The one-dimensional exponential model of [He–H–H–H–H]²⁺

Four electrons on a continuous line repel by w(r) = exp(−r/3), in atomic units. Fixed nuclei of charges 2, 1, 1, 1 and 1 at x = −4.25, −2.75, −1.25, 1.75 and 4.25 attract each with v(x) = −2 exp(−|x + 4.25|/3) − exp(−|x + 2.75|/3) − exp(−|x + 1.25|/3) − exp(−|x − 1.75|/3) − exp(−|x − 4.25|/3). E is the lowest singlet, and E′ the lowest triplet. Nuclear repulsion is not included.

Bounds, including those on v, orbital energies and Onsager's cost, are rounded outwards (lower ones down, upper ones up). Gaps and the percentage recovered come from the printed numbers.

Cutting the line at ±12 with Neumann conditions can only lower E, and v ≥ −0.240 outside. With one, two, three or four electrons out there, their repulsion dropped and the rest bounded as below, the energy is at least −6.675 − 0.240 = −6.915, −5.078 − 2 × 0.240 = −5.558, −2.870 − 3 × 0.240 = −3.590 or −4 × 0.240 = −0.960. So a lower bound for |x| < 12 holds on the whole line, up to −6.915.

At the nuclei, v(−4.25) = −2 − exp(−0.5) − exp(−1) − exp(−2) − exp(−17/6) = −3.169, v(−2.75) = −2 exp(−0.5) − 1 − exp(−0.5) − exp(−1.5) − exp(−7/3) = −3.140, v(−1.25) = −2 exp(−1) − exp(−0.5) − 1 − exp(−1) − exp(−11/6) = −2.870, v(1.75) = −2 exp(−2) − exp(−1.5) − exp(−1) − 1 − exp(−5/6) = −2.296 and v(4.25) = −2 exp(−17/6) − exp(−7/3) − exp(−11/6) − exp(−5/6) − 1 = −1.809. Inside the cuts, orbitals 1 to 5 have energies of at least −2.870, −2.424, −2.062, −1.795, −1.501. Dropping w gives E ≥ −2 × 2.870 − 2 × 2.424 = −10.588.

Onsager: w is positive definite, so the four electrons with countercharges 1.1, 0.8, 0.7, 0.8 and 0.3 at −4.25, −2.75, −1.25, 1.75 and 4.25 have energy ≥ 0, self-terms included. In place of their repulsion, v becomes −0.9 exp(−|x + 4.25|/3) − 0.2 exp(−|x + 2.75|/3) − 0.3 exp(−|x + 1.25|/3) − 0.2 exp(−|x − 1.75|/3) − 0.7 exp(−|x − 4.25|/3), at a cost of ½(4 + 1.1² + 0.8² + 0.7² + 0.8² + 0.3²)w(0) + 1.44w(1.5) + 0.24w(2.5) + 1.33w(3) + 0.64w(4.5) + 0.21w(5.5) + 0.88w(6) + 0.24w(7) + 0.33w(8.5) ≤ 5.341. The new levels inside the cuts give E ≥ −2 × 0.946 − 2 × 0.738 − 5.341 = −8.709, recovering 68% of w's effect (about 2.75).

A preliminary trial state gives E ≤ −7.84. Bazley's inequality w ≥ P[P(w + c)⁻¹P]⁻¹P − c holds for any projection P and shift c > 0. If P keeps the orbital products with energy under the cutoff −7.84 + 6c, all others stay at or above −7.84, and a finite matrix gives the bound. Projected singly, the pairs in the orbitals (1,1,2,2), even or odd under exchange, would trade means for harmonic means:
pair | number | ⟨w⟩ | 1/⟨1/(w + 0.1)⟩ − 0.1
(1,1) even | 1 | 0.703 | 0.654
(1,2) odd | 3 | 0.572 − 0.105 ≈ 0.467 | 0.422
(1,2) even | 1 | 0.572 + 0.105 ≈ 0.677 | 0.608
(2,2) even | 1 | 0.560 | 0.454
First order is about −10.588 + 0.703 + 3 × 0.467 + 0.677 + 0.560 ≈ −7.247. The cutoff −7.24 keeps 187 singlets and gives −7.848. The best trial state's main configurations in the first eight orbitals have these uncertified weights.
orbitals | energy | in that matrix's lowest state | in the best trial state
(1,1,2,3) | −2 × 2.870 − 2.424 − 2.062 = −10.226 | 0.3338 | 0.3335
(1,1,2,4) | −2 × 2.870 − 2.424 − 1.795 = −9.959 | 0.3032 | 0.3024
(1,1,2,2) | −2 × 2.870 − 2 × 2.424 = −10.588 | 0.1169 | 0.1166
(1,1,2,5) | −2 × 2.870 − 2.424 − 1.501 = −9.665 | 0.0851 | 0.0845
(1,2,2,3) | −2.870 − 2 × 2.424 − 2.062 = −9.780 | 0.0324 | 0.0320
(1,2,3,3) | −2.870 − 2.424 − 2 × 2.062 = −9.418 | 0.0230 | 0.0234
(1,1,3,4) | −2 × 2.870 − 2.062 − 1.795 = −9.597 | 0.0198 | 0.0200
all others | – | 0.0858 | 0.0876

Rayleigh–Ritz with walls at ±12 gives upper bounds, and gaps are relative to w's effect, 2.75.
c | cutoff | Neumann states | lower | upper | gap | time
0.1 | −7.24 | 187 | −7.8471 | −7.8422 | 0.18% | 0.11 s
0.3 | −6.04 | 597 | −7.8449 | −7.8429 | 0.073% | 0.33 s
0.5 | −4.84 | 1495 | −7.8442 | −7.8430 | 0.044% | 1.6 s
With fewer states, Neumann cuts at ±6 give −7.921 inside but only −8.634 outside, and walls there give −7.768. Neumann cuts at ±8 give −7.847 inside and −7.583 outside, and walls there give −7.841. Altogether −7.8442 ≤ E ≤ −7.8430.

The same method encloses the other state.
state | bound without w (inside the cuts) | main orbitals and weight | lower | upper | minus E
lowest triplet | −10.226 | (1,1,2,3), 37% | −7.8016 | −7.7996 | [0.0414, 0.0446]

Moving the five nuclei gives:
spacings | nuclear repulsion | that plus E | E′ − E (≥ 0 by Lieb–Mattis)
0.5, 0.5, 2, 1.5 | 7.2841 | [−2.8509, −2.8491] | [0.2577, 0.2624]
1, 1, 2.5, 2 | 5.4942 | [−3.3865, −3.3841] | [0.1125, 0.1174]
1.5, 1.5, 3, 2.5 | 4.22611 | [−3.6181, −3.6168] | [0.0414, 0.0446]
2, 2, 3.5, 3 | 3.3045 | [−3.7208, −3.7183] | [0.0132, 0.0183]
3, 3, 4.5, 4 | 2.0999 | [−3.7594, −3.7563] | [0, 0.0058]
The total falls at each step outwards.